Choosing moments to bound the energy of a sawtooth ring of 7 triangles in the Hubbard model

The 14 sites have one orbital each, and the 21 bonds are 1–2–…–7, 1–7, 1–8, 1–9, 2–8, 2–10, 3–10, 3–11, 4–11, 4–12, 5–12, 5–13, 6–13, 6–14, 7–9 and 7–14. The Hamiltonian is H = −t Σ hᵢⱼ + U Σ nᵢ↑nᵢ↓, where hᵢⱼ = Σσ (c†ᵢσ cⱼσ + h.c.) hops along a bond. Here t = 1 and U = 8, so energies are in units of t.

E₀ is the lowest energy of this finite lattice model with 12 electrons. Which of 11 families of constraints raise a lower bound on it most?

Bounds are rounded outwards (lower ones down, upper ones up), and in the table of candidates, shares between 1.5% and 2% are rounded down. Unless stated otherwise, gaps and percentages come from the printed numbers.

The one-electron levels are −3.236, −2.530 (twice), −1.044 (twice), −0.104 (twice), 1.236, 1.283 (twice), 1.489 (twice) and 1.906 (twice), so 12 free electrons leave an open shell, with two in the two orbitals at −0.104, at a total of −20.98. With the interaction, the best determinant found, with Sᶻ = 1, gives E₀ ≤ −7.948, and a matrix-product state of bond dimension 200 gives E₀ ≤ −10.787. Their difference, 2.839, serves as the correlation energy.

A ground state makes the matrix ⟨A†B⟩ positive semidefinite for A, B in any list of operators, and has ⟨A†(Σnᵢ − 12)⟩ = 0, so the least ⟨H⟩ under these conditions is a lower bound. The first list has 1, cᵢσ, nᵢ, nᵢ↑nᵢ↓, cᵢ↑cᵢ↓, the spins Sᵢ and their adjoints. Averaging over spin rotations and the 14 permutations of the sites that preserve H leaves 68 unknown moments, and the bound is −20.978, which up to rounding is no better than dropping the interaction. No state has the optimal moments found. They make site 1 empty, single and double with probabilities p₀ = 0.164, p₁ = 0.836 and p₂ = 0.000, for which Cauchy–Schwarz limits √(⟨h₁₂⟩² + ⟨h₁₇⟩² + ⟨h₁₈⟩² + ⟨h₁₉⟩²) to √(8p₁)(√p₀ + √p₂) = 1.05, yet they have √(0.755² + 0.755² + 1.121² + 1.121²) = 1.91.

At site 1 the equations of motion are
  [c₁↑, H] = −c₂↑ − c₇↑ − c₈↑ − c₉↑ + 8n₁↓c₁↑,
  [n₁↓c₁↑, H] = 8n₁↓c₁↑ − (n₁↓c₂↑ − S⁻₁c₂↓ + c†₂↓c₁↑c₁↓) − (n₁↓c₇↑ − S⁻₁c₇↓ + c†₇↓c₁↑c₁↓) − (n₁↓c₈↑ − S⁻₁c₈↓ + c†₈↓c₁↑c₁↓) − (n₁↓c₉↑ − S⁻₁c₉↓ + c†₉↓c₁↑c₁↓).
They suggest some of these 11 candidates, each taken together with adjoints, spin-rotated images and i ↔ j:
- Hubbard operators: nᵢ↓cᵢ↑ on the 14 sites
- bond hops: c†ᵢσ cⱼσ′ on the 21 bonds
- bond pairs: cᵢσ cⱼσ′ on the 21 bonds
- spin-dressed electrons: Sᶻᵢcⱼ↑ + S⁻ᵢcⱼ↓ on the 21 bonds
- charge-dressed electrons: nᵢcⱼ↑ on the 21 bonds
- pair-dressed holes: c†ⱼ↓cᵢ↑cᵢ↓ on the 21 bonds
- exchange operators: Sᵢ·Sⱼ on the 21 bonds
- spin twists: Sᵢ×Sⱼ on the 21 bonds
- distant spin dressings: Sᶻᵢcₖ↑ + S⁻ᵢcₖ↓ on the 28 pairs i, k two bonds apart
- distant pair dressings: c†ₖ↓cᵢ↑cᵢ↓ on the 28 pairs i, k two bonds apart
- two-site density matrices: ρ ⪰ 0 on the 21 bonds

Each round tries every candidate left. The table gives the share of the remaining gap that it closes, and the best is kept. A row ends when its family is kept. We stop after six rounds. Figures for sets whose bounds aren't printed use unrounded values.

candidate | round 1 | round 2 | round 3 | round 4 | round 5 | round 6
Hubbard operators | 82%
bond hops | 66% | 3% | 4% | 1.7% | 0.2% | 0.5%
bond pairs | 48% | 0% | 0% | 0% | 0% | 0.3%
spin-dressed electrons | 0% | 40%
charge-dressed electrons | 40% | 7% | 15% | 18%
pair-dressed holes | 40% | 4% | 6% | 8% | 9%
exchange operators | 0% | 0% | 0.1% | 0.1% | 0% | 0%
spin twists | 0% | 0% | 3% | 0% | 0% | 0%
distant spin dressings | 0% | 24% | 32%
distant pair dressings | 0.2% | 3% | 1% | 1.6% | 4% | 7%
two-site density matrices | 39% | 1% | 0.2% | 1% | 0% | 0%

round | added | moments | largest block | seconds for the kept set | E₀ ≥ | gap/correlation energy
1 | Hubbard operators | 92 | 16 | 0.04 | −12.576 | 63%
2 | spin-dressed electrons | 229 | 37 | 0.1 | −11.864 | 38%
3 | distant spin dressings | 574 | 65 | 0.8 | −11.517 | 26%
4 | charge-dressed electrons | 919 | 86 | 4.4 | −11.383 | 21%
5 | pair-dressed holes | 1357 | 107 | 7.8 | −11.330 | 19%
6 | distant pair dressings | 2031 | 135 | 15 | −11.290 | 18%

The spin-dressed electrons work together with the Hubbard operators: they raise the bound by under 0.001 in round 1, but by 0.712 in round 2. Once the Hubbard operators are in, the gain from bond hops falls from 6.749 to 0.054. Leaving one family out of the final set multiplies its gap by 3.8 (Hubbard operators), 2.3 (spin-dressed electrons), 1.62 (distant spin dressings), 1.23 (charge-dressed electrons), 1.14 (pair-dressed holes) and 1.08 (distant pair dressings).

Here are some uncertified moments of the optima found, beside the symmetry-averaged trial state's. Spin correlations are left out where the energy needn't fix them yet.

moment | round 1 | round 2 | round 6 | trial state
⟨n₁⟩ | 0.783 | 0.813 | 0.815 | 0.817
⟨n₈⟩ | 0.932 | 0.901 | 0.899 | 0.898
⟨n₁↑n₁↓⟩ | 0.040 | 0.040 | 0.042 | 0.044
⟨n₈↑n₈↓⟩ | 0.027 | 0.028 | 0.027 | 0.028
⟨h₁₂⟩ | 0.756 | 0.656 | 0.641 | 0.607
⟨h₁₈⟩ | 0.789 | 0.789 | 0.762 | 0.754
⟨S₁·S₂⟩ | – | −0.077 | −0.067 | −0.057
⟨S₁·S₈⟩ | – | −0.271 | −0.246 | −0.251

The mean occupations per one-electron orbital, each rounded on its own, are:

level | round 1 | round 2 | round 6 | trial state
−3.236 | 1.861 | 1.755 | 1.735 | 1.730
−2.530 | 1.794 | 1.711 | 1.699 | 1.685
−1.044 | 1.456 | 1.522 | 1.530 | 1.522
−0.104 | 1.047 | 1.149 | 1.035 | 0.992
1.236 | 0.424 | 0.281 | 0.358 | 0.323
1.283 | 0.406 | 0.270 | 0.328 | 0.323
1.489 | 0.154 | 0.212 | 0.236 | 0.300
1.906 | 0.0001 | 0.118 | 0.126 | 0.152

With the multipliers checked in interval arithmetic, the families kept give −11.290 ≤ E₀ ≤ −10.787. For other values of U, here is the bracket with the first list and Hubbard operators, and the share of it that one more family closes.

U | −8 | −2 | 1 | 2 | 4 | 16
E₀ ≤ | −54.334 | −27.169 | −18.702 | −16.780 | −13.891 | −8.520
E₀ ≥ | −56.169 | −27.951 | −19.089 | −17.543 | −15.249 | −10.276
bond hops | 0.5% | 0% | 0% | 0% | 0.3% | 5%
bond pairs | 0% | 0% | 0% | 0% | 0% | 0%
spin-dressed electrons | 11% | 15% | 50% | 48% | 44% | 38%
charge-dressed electrons | 36% | 15% | 5% | 6% | 7% | 8%
pair-dressed holes | 15% | 9% | 4% | 3% | 3% | 3%
exchange operators | 0% | 0% | 0% | 0% | 0% | 0%
spin twists | 0% | 0% | 0% | 0% | 0% | 0%
distant spin dressings | 2% | 18% | 42% | 34% | 27% | 25%
distant pair dressings | 5% | 11% | 13% | 8% | 4% | 3%
two-site density matrices | 0.1% | 0% | 0% | 0% | 0% | 7%